Young-diagram inequalities for an SU(3) strip with five sites, two triangles and one pendant site per cell

For each n ∈ ℤ, the sites aₙ, bₙ, cₙ, dₙ and fₙ have three states (colours), P swaps two sites, and

H = Σₙ [P(aₙ, bₙ) + P(aₙ, cₙ) + P(bₙ, dₙ) + P(bₙ, fₙ) + P(dₙ, bₙ₊₁) + P(fₙ, bₙ₊₁) + P(dₙ, fₙ)].

Bound the ground-state energy per cell, e, in exact rationals.

Bounds and percentage ranges are rounded outwards (lower ends down, upper ends up). The gap and percentages come from the printed bounds.

Averaged over n, let x = ⟨P(aₙ, bₙ)⟩, y = ⟨P(aₙ, cₙ)⟩, z = ⟨P(bₙ, dₙ) + P(bₙ, fₙ) + P(dₙ, bₙ₊₁) + P(fₙ, bₙ₊₁)⟩/4 and u = ⟨P(dₙ, fₙ)⟩, so that e = x + y + 4z + u. A block here is two groups of sites, with one coupling inside each and one between them. The sum P(A) of all swaps in a group equals Σ(column − row) over the boxes of its Young diagram, which has at most three rows and is written by row lengths. The swaps across are P(A; B) = P(A ∪ B) − P(A) − P(B), and α⊗β → γ gives the diagrams of A, B and A ∪ B. A block's lowest level, averaged over its images under the lattice's symmetries, is a linear inequality on the means, and a linear program combines these.

Single bonds give x ≥ −1, y ≥ −1, z ≥ −1 and u ≥ −1, so e ≥ −1 − 1 − 4 − 1 = −7. Such blocks of three gain nothing in x, y, z and u alone.

Blocks of four sites:
- P(b₁, b₂; d₁, f₁) is least for [11]⊗[2] → [211], at −2 + 1 − 1 = −2, tied with [2]⊗[11] → [211] and [2]⊗[2] → [22], so z ≥ −1/2 (the last optimum had −1).
Then e = x + y + 4z + u ≥ −1 − 1 − 2 − 1 = −5. An optimal point is x = −1, y = −1, z = −1/2, u = −1.

Blocks of five sites:
- P(d₁, f₁, a₂, d₂; b₂) is least for [22]⊗[1] → [221], at −2 − 0 = −2, tied with [31]⊗[1] → [311], so x + 3z ≥ −2 (was −5/2).
Then e = (x + 3z) + y + z + u ≥ −2 − 1 − 1/2 − 1 = −9/2 = −4.5. An optimal point is x = −1/2, y = −1, z = −1/2, u = −1.

Blocks of six sites:
- P(d₁, f₁, a₂, d₂, f₂; b₂) is least for [32]⊗[1] → [321], at 0 − 2 = −2, tied with [41]⊗[1] → [411], so x + 4z ≥ −2 (was −5/2).
Then e = (x + 4z) + y + u ≥ −2 − 1 − 1 = −4. An optimal point is x = 0, y = −1, z = −1/2, u = −1.

All two-group blocks of up to six among seven consecutive sites (ordered a₁, b₁, c₁, d₁, f₁, a₂, …), with 17 unknowns, stay at −4.

From above, take products of antisymmetrized blocks. A swap is −1 inside one, and between blocks its mean is the chance of equal colours. Periods of 1 and 2 cells were searched.
- Single sites, repeated every cell: give colour 1 to a₁, d₁, colour 2 to b₁, c₁ and colour 3 to f₁. Then x = 0, y = 0, z = 0 and u = 0, so e ≤ 0.
- Pairs, repeated every cell: antisymmetrize a₁c₁ in colours {1, 2} and d₁f₁ in colours {1, 2}; give colour 3 to b₁. Then x = 0, y = −1, z = 0 and u = −1, so e ≤ −2.
- Up to three sites, repeated every cell: antisymmetrize a₁c₁ in colours {1, 2} and b₁d₁f₁ in a singlet. Then x = 1/3, y = −1, z = (−2×1 + 2×1/3)/4 = −1/3 and u = −1, so e ≤ −3.

Numerically, weighted clusters of 9 sites certify e ≥ −3.913 (0.2 s for the best cluster tried), and a matrix-product state of bond dimension 32 certifies e ≤ −3.601 (2 s). The gap between the rational bounds −4 and −3 is 1.00, about 17% of the best upper bound's depth below the infinite-temperature energy of 7/3. By the numerical bounds, the rational lower bound's own error is 8 to 40% of that gap.

The matrix-product state has x = −0.277, y = −0.961, z = −0.341 and u = −1.000 (uncertified).